Band bottom of a rhombohedral array of quantum dots with space group R3̄m

A particle in the infinite continuum has H = −∇²/(4π²) + V. The cell is spanned by two unit vectors 120° apart and a perpendicular one of length 2, with extra translations (2/3, 1/3, 1/3) and (1/3, 2/3, 2/3). With centres in fractional coordinates, V = −3 in a ball of radius 0.4 centred at (0, 0, 1/2); and V = 0 elsewhere. Bound its least energy E₀.

Bounds are rounded outwards (lower ones down, upper ones up), and each term in a sum's upper bound is rounded up. Percentage widths come from the printed numbers.

The balls fill f = 3×(4π/3)×0.4³/(2×√3/2) ≈ 0.4643326 of the cell. So ⟨V⟩ ≈ −1.392998, its variance is σ² ≈ 2.239, and −3 ≤ E₀ ≤ −1.392. Wave vectors are listed in the reciprocal basis, so exp(2πi G·r) is periodic for integers G = (h, j, l) with j + l − h divisible by 3, and |G|² = (4/3)[h² + hj + j² + 0.1875l²]. The ground state is periodic, and every wave but the constant has kinetic energy t = |G|² ≥ 19/12. Temple's bound fails, since 19/12 − 3 doesn't exceed ⟨V⟩. Capping all those t at 19/12 lowers H to 19/12 + V minus 19/12 times the projector on the constant. So E is a lower bound if 19/12 + V − E is positive, with harmonic mean at least 19/12. At E = −2.354 that mean is 1/(0.4643326/(19/12 − 0.646) + 0.5356674/(19/12 + 2.354)) ≈ 1.5837.

The Fourier coefficients are V(G) = V f F S, where F = 3(sin x − x cos x)/x³ at x = 2π|G| × radius, and S is the mean of exp(−2πi G·r) over the centres. Let w sum |V(G)|² over a set of equivalent G, so that by Parseval the w total σ². Off the constant, H ≥ t − 3, so by the Schur complement any E below −17/12 with Σ w/(t − 3 − E) ≤ ⟨V⟩ − E is a lower bound. Try E = −2.574, with F and w calculated from unrounded values:

G | count | t | x | F | S | w | w/(t − 0.426) ≤
(1, 0, 1) | 6 | 19/12 | 3.16 | 0.298 | −1 | 1.03335 | 0.8929
(0, 0, 3) | 2 | 2.25 | 3.77 | 0.138 | −1 | 0.0738 | 0.0405
(0, 1, 2) | 6 | 7/3 | 3.84 | 0.122 | 1 | 0.17316 | 0.0908
(1, 1, 0) | 6 | 4 | 5.03 | −0.059 | 1 | 0.040744 | 0.0115
(1, 0, 4) | 6 | 16/3 | 5.80 | −0.086 | 1 | 0.0863 | 0.0176
(0, 2, 1) | 6 | 67/12 | 5.94 | −0.085 | −1 | 0.0839 | 0.0163
(1, 1, 3) | 12 | 6.25 | 6.28 | −0.076 | −1 | 0.1345 | 0.0231
(2, 0, 2) | 6 | 19/3 | 6.32 | −0.074 | 1 | 0.0645 | 0.0110

The remaining 0.5487, or 25% of σ², has t ≥ 91/12 and adds at most 0.0767. The total, 1.1804, is under ⟨V⟩ − E ≥ 1.1810, so E₀ ≥ −2.574, which is worse than −2.354.

In real space, cut out a ball of radius 0.44 around each dot, with a free (Neumann) wall, which can only lower the energy. These don't overlap, and H ≥ 0 between them. At E = −2.439 the radial solution sin(qr)/r has q ≈ 4.706, no node, and u′/u ≈ −4.016 at r = 0.4. The outer solution, with decay rate 9.8126 and no slope at the wall, has the lower value −4.024 there. Joined, they make a positive u with Hu ≥ Eu, so E₀ ≥ −2.439, which is no better than −2.354.

Now keep all waves below t = Λ, and write [g] for a function's matrix in them. Schur's bound subtracts ([V²] − [V]²)/(Λ − 3 − E) from [V]. Capping the kinetic energy at Λ replaces [V] by [1/(Λ + V − E)]⁻¹ − Λ + E, since a positive g is at least [1/g]⁻¹. Either way, E is a lower bound if t plus that matrix has no eigenvalue below E.

waves | Λ | Ritz (upper) | Schur | capped | width/(⟨V⟩ − E₀) | time
1 | 19/12 | −1.39 | −2.91 | −2.36 | 132% | 3 ms
15 | 4 | −2.098 | −2.240 | −2.196 | 13% | 6 ms
51 | 91/12 | −2.117 | −2.166 | −2.156 | 5.3% | 9 ms
155 | 16 | −2.126 | −2.140 | −2.139 | 1.8% | 32 ms
391 | 30.25 | −2.1286 | −2.1338 | −2.1336 | 0.68% | 0.2 s
999 | 667/12 | −2.1295 | −2.1317 | −2.1316 | 0.29% | 2.5 s

So −2.1316 ≤ E₀ ≤ −2.1295. The table's percentages take ⟨V⟩ − E₀ as 0.736502. From 155 waves on, the width falls about as Λ^−1.5. The Ritz state has kinetic energy 0.49, and 87% of its weight in the balls, which fill 46%.

Second-order perturbation theory has Σw/t ≈ 0.6526 + 0.0328 + 0.0742 + 0.0102 + 0.0162 + 0.0150 + 0.0215 + 0.0102, plus at most 0.0724. Its energy, in [−2.299, −2.225], is provably too low.

At other strengths:

V scaled by | ⟨V⟩ | capped, one wave | E₀ from 391 waves
−1 | 1.393 | 0.546 | [0.7852, 0.7924]
0.25 | −0.348 | −0.435 | [−0.4031, −0.4024]
1 | −1.393 | −2.354 | [−2.1336, −2.1286]
4 | −5.572 | −11.205 | [−10.777, −10.757]